Testing ten moments of two boson modes

The a are boson annihilation operators. Does any state have these means?
  (a) ⟨a₁⟩ = 0.36, ⟨a₁²⟩ = −0.16, ⟨a₁†a₁⟩ = 0.84, ⟨a₂†a₁⟩ = 0.32, ⟨a₂†a₂⟩ = 0.56, ⟨a₁†a₁²⟩ = 0.32, ⟨a₂†a₁²⟩ = 0.48, ⟨a₂†a₁³⟩ = 0, ⟨a₁†²a₁²⟩ = 0.64, ⟨a₁†a₂†a₁a₂⟩ = 0.04
  (b) ⟨a₁⟩ = 0.2, ⟨a₁²⟩ = −0.4, ⟨a₁†a₁⟩ = 1.16, ⟨a₂†a₁⟩ = −0.28, ⟨a₂†a₂⟩ = 0.36, ⟨a₁†a₁²⟩ = 0.12, ⟨a₂†a₁²⟩ = −0.28, ⟨a₂†a₁³⟩ = −0.2, ⟨a₁†²a₁²⟩ = 0.26, ⟨a₁†a₂†a₁a₂⟩ = 0.16
  (c) ⟨a₁⟩ = 0.26, ⟨a₁²⟩ = −0.32, ⟨a₁†a₁⟩ = 0.22, ⟨a₂†a₁⟩ = 0.32, ⟨a₂†a₂⟩ = 0.2, ⟨a₁†a₁²⟩ = −0.16, ⟨a₂†a₁²⟩ = 0.08, ⟨a₂†a₁³⟩ = 0, ⟨a₁†²a₁²⟩ = 0.16, ⟨a₁†a₂†a₁a₂⟩ = 0
  (d) ⟨a₁⟩ = −0.36, ⟨a₁²⟩ = 0.36, ⟨a₁†a₁⟩ = 0.76, ⟨a₂†a₁⟩ = 0.48, ⟨a₂†a₂⟩ = 0.6, ⟨a₁†a₁²⟩ = −0.24, ⟨a₂†a₁²⟩ = −0.24, ⟨a₂†a₁³⟩ = 0.3, ⟨a₁†²a₁²⟩ = 0.16, ⟨a₁†a₂†a₁a₂⟩ = 0.04

(a) For A = x₁ + x₂·a₁ + x₃·a₁†a₂ + x₄·a₁² with real x, every state has ⟨A†A⟩ = xᵀMx ≥ 0. Here Mᵢⱼ is the real part of ⟨Oᵢ†Oⱼ⟩, for the operators O in A. The given means are real, so the adjoint of each operator has the same mean:
  M₁₁ = 1; M₁₂ = ⟨a₁⟩; M₁₃ = ⟨a₂†a₁⟩; M₁₄ = ⟨a₁²⟩
  M₂₂ = ⟨a₁†a₁⟩; M₂₃ = ⟨a₂†a₁²⟩; M₂₄ = ⟨a₁†a₁²⟩
  M₃₃ = ⟨a₂†a₂⟩ + ⟨a₁†a₂†a₁a₂⟩; M₃₄ = ⟨a₂†a₁³⟩
  M₄₄ = ⟨a₁†²a₁²⟩
With the given numbers, M = [[1, 0.36, 0.32, −0.16], [0.36, 0.84, 0.48, 0.32], [0.32, 0.48, 0.6, 0], [−0.16, 0.32, 0, 0.64]]. No principal 2 × 2 minor is negative. Completing squares,
  25xᵀMx = (−x₁ + 2x₂ + 4x₄)² + (1/15)(8x₁ + 12x₂ + 15x₃)² + (1/185)(23x₁ + 37x₂)² + (1873/111)x₁².

No square has a negative coefficient, which proves nothing by itself. But the means are those of (−1 + 2a₁† + 3a₂† + a₁†a₂† + 2a₁†² − a₂†²)|0⟩, of squared norm 25.

(b) With the given numbers, M = [[1, 0.2, −0.28, −0.4], [0.2, 1.16, −0.28, 0.12], [−0.28, −0.28, 0.52, −0.2], [−0.4, 0.12, −0.2, 0.26]]. Completing squares,
  50xᵀMx = (2/13)(−7x₁ − 7x₂ + 13x₃ − 5x₄)² + (4/533)(4x₁ + 82x₂ + x₄)² + (1/15375)(−1042x₁ + 375x₄)² − (10604/375)x₁².

The squared forms are independent, so a negative coefficient makes xᵀMx negative for some x, and no state has these means. For example, A = 1 + 2a₁² + a₁†a₂ demands 1 + 2⟨a₂†a₁⟩ + 4⟨a₁²⟩ + ⟨a₂†a₂⟩ + 4⟨a₂†a₁³⟩ + ⟨a₁†a₂†a₁a₂⟩ + 4⟨a₁†²a₁²⟩ ≥ 0, but 1 + 2·(−0.28) + 4·(−0.4) + 0.36 + 4·(−0.2) + 0.16 + 4·0.26 = −0.4.

(c) With the given numbers, M = [[1, 0.26, 0.32, −0.32], [0.26, 0.22, 0.08, −0.16], [0.32, 0.08, 0.2, 0], [−0.32, −0.16, 0, 0.16]]. Completing squares,
  50xᵀMx = 8(−2x₁ − x₂ + x₄)² + (1/3)(−3x₁ + 3x₂ + 4x₃)² + (5/3)(3x₁ + 4x₃)² − 22x₃².

No state has these means: A = 1 + a₁ + 2a₁² − a₁†a₂ demands 1 + 2⟨a₁⟩ − 2⟨a₂†a₁⟩ + 4⟨a₁²⟩ + ⟨a₁†a₁⟩ + ⟨a₂†a₂⟩ − 2⟨a₂†a₁²⟩ + 4⟨a₁†a₁²⟩ − 4⟨a₂†a₁³⟩ + ⟨a₁†a₂†a₁a₂⟩ + 4⟨a₁†²a₁²⟩ ≥ 0, but 1 + 2·0.26 − 2·0.32 + 4·(−0.32) + 0.22 + 0.2 − 2·0.08 + 4·(−0.16) + 4·0.16 = −0.14.

(d) With the given numbers, M = [[1, −0.36, 0.48, 0.36], [−0.36, 0.76, −0.24, −0.24], [0.48, −0.24, 0.64, 0.3], [0.36, −0.24, 0.3, 0.16]]. Completing squares,
  50xᵀMx = (1/8)(18x₁ − 12x₂ + 15x₃ + 8x₄)² + (1/248)(−78x₁ + 84x₂ + 31x₃)² − (2/4061)(−549x₁ + 131x₂)² + (17476/131)x₁².

No state has these means: A = 1 − a₁ − 4a₁² + a₁†a₂ demands 1 − 2⟨a₁⟩ + 2⟨a₂†a₁⟩ − 8⟨a₁²⟩ + ⟨a₁†a₁⟩ + ⟨a₂†a₂⟩ − 2⟨a₂†a₁²⟩ + 8⟨a₁†a₁²⟩ − 8⟨a₂†a₁³⟩ + ⟨a₁†a₂†a₁a₂⟩ + 16⟨a₁†²a₁²⟩ ≥ 0, but 1 − 2·(−0.36) + 2·0.48 − 8·0.36 + 0.76 + 0.6 − 2·(−0.24) + 8·(−0.24) − 8·0.3 + 0.04 + 16·0.16 = −0.08.